Li²⁺ in a spherical cavity with a screening cloud: Temple and Lehmann bounds

In atomic units, H = −½∇² − 3/r + 0.9 − 0.012r² acts in the 3D continuum region r < 5, with ψ = 0 at r = 5. The terms after the first two are the potential of a uniform cloud of charge −3 that fills the ball. Enclose E, the lowest level with ℓ = 2. Levels are counted within that sector.

Bounds, including intermediate ones, are rounded outwards (lower ones down, upper ones up). Gaps and percentages come from the printed numbers.

If E < ρ ≤ E₂, the second level, then (H − E)(H − ρ) ≥ 0. That gives Temple's E ≥ ⟨H⟩ − variance/(ρ − ⟨H⟩) whenever ⟨H⟩ < ρ. The terms 0.9 − 0.012r² are at least 0.6. Removing the wall at r = 5 lowers every level, to the Coulomb level n = 2 + 2 = 4, so E₂ ≥ −3²/(2·4²) + 0.6 ≥ 0.3187. A share 0.55 of the kinetic energy holds −3/r above its level n = 3, −0.5/0.55. The other 0.45 sees the empty cavity, whose second level exceeds 1.654, so E₂ ≥ 0.45·1.654 − 0.5/0.55 + 0.6 ≥ 0.4352. The tangent 3/r ≤ (21/8)/r² + 6/7 turns the empty cavity's Bessel order 5/2 into 1. That function's second positive zero exceeds 7.015, so E₂ ≥ 7.015²/50 − 6/7 + 0.6 ≥ 0.7270. Rounding down, take ρ = 0.72.

Put r = 5x and write the radial function as r² f(x). On 0 < x < 1,
  Hf = [−x f″ − 6f′ − (30 − 45x + 15x³)f]/(50x).
The measure is x⁶ dx, and f needs f(1) = 0. The first three basis functions are
  f₁ = 1 − x,  Hf₁ = −(12/25)/x + 3/2 − (9/10)x − (3/10)x² + (3/10)x³
  f₂ = x − x²,  Hf₂ = −(3/25)/x − 8/25 + (3/2)x − (9/10)x² − (3/10)x³ + (3/10)x⁴
  f₃ = x² − x³,  Hf₃ = −7/25 − (3/25)x + (3/2)x² − (9/10)x³ − (3/10)x⁴ + (3/10)x⁵
i, j | ⟨fᵢ, fⱼ⟩ | ⟨fᵢ, Hfⱼ⟩ | ⟨Hfᵢ, Hfⱼ⟩
1, 1 | 1/252 | 13/5775 | 122679/50050000
1, 2 | 1/360 | 167/92400 | 759211/300300000
2, 2 | 1/495 | 2789/1801800 | 69347/25025000
1, 3 | 1/495 | 21/14300 | 38197/15015000
2, 3 | 1/660 | 11903/9009000 | 69947/24024000
3, 3 | 1/858 | 2641/2252250 | 3227377/1021020000

Alone, f₁ has ⟨H⟩ = 156/275 ≈ 0.5673 and variance 0.29589. Subtracting 0.29589/0.1527 ≈ 1.94 gives E ≥ −1.38.
The 2×2 secular equation 300300ε² − 648500ε + 217659 = 0 has roots 0.41563 and 1.7439 (rounded up), so E ≤ 0.41563. Lehmann's vector, which maximizes the Temple bound, is near
  f = 4f₁ − 3f₂ = 4 − 7x + 3x²,
  Hf = −(39/25)/x + 174/25 − (81/10)x + (3/2)x² + (21/10)x³ − (9/10)x⁴,
with ⟨H⟩ = 11841/27040 ≈ 0.438 and variance 0.04025. Subtracting 0.04025/0.282 ≈ 0.143 gives E ≥ 0.295.
The 3×3 secular equation ε³ − 5.39604ε² + 6.51134ε − 1.77332 ≈ 0 has roots 0.38831, 1.1991 and 3.8087 (rounded up), so E ≤ 0.38831. Lehmann's vector is near
  f = 9f₁ − 14f₂ + 6f₃ = 9 − 23x + 20x² − 6x³,
  Hf = −(66/25)/x + 163/10 − (1491/50)x + (189/10)x² + (3/2)x³ − 6x⁴ + (9/5)x⁵,
with ⟨H⟩ = 1643/4141 ≈ 0.39676 and variance 0.01558. Subtracting 0.01558/0.3232 ≈ 0.04821 gives E ≥ 0.3485.

More polynomials close the gap, which is given relative to Δ = E₂ − E ≈ 0.772:
functions | Ritz upper | Temple with Ritz's vector | Lehmann lower | gap/Δ | seconds
1 | 0.6 | −1.4 | −1.4 | 2.6 | 0.001
2 | 0.42 | 0.13 | 0.30 | 0.16 | 0.002
3 | 0.389 | 0.294 | 0.351 | 0.049 | 0.004
4 | 0.3835 | 0.3656 | 0.3751 | 0.011 | 0.003
6 | 0.382867 | 0.382743 | 0.382809 | 7.5e-5 | 0.006
8 | 0.382865314 | 0.382865161 | 0.382865251 | 8.2e-8 | 0.01

The lower bound that each floor gives, with three functions (the last is min Hψ/ψ for a polynomial with one node):
floor | ρ | Lehmann
free atom | 0.3187 | no bound
shared kinetic energy | 0.4352 | 0.0825
inverse-square tangent | 0.727 | 0.3526
local energy | 1.154 | 0.3819
At ρ = 0.72, raising the lower bound from 0.351 to 0.382865251 closes 84% of the 3-function gap.

The sector's lowest level of H + gr² is concave in g, with slope ⟨r²⟩. Local-energy bounds put it above 0.391251 at g = 0.001, above 0.374428 at g = −0.001 and below 0.382866 at g = 0. The two chords give 8.385 ≤ ⟨r²⟩ ≤ 8.438.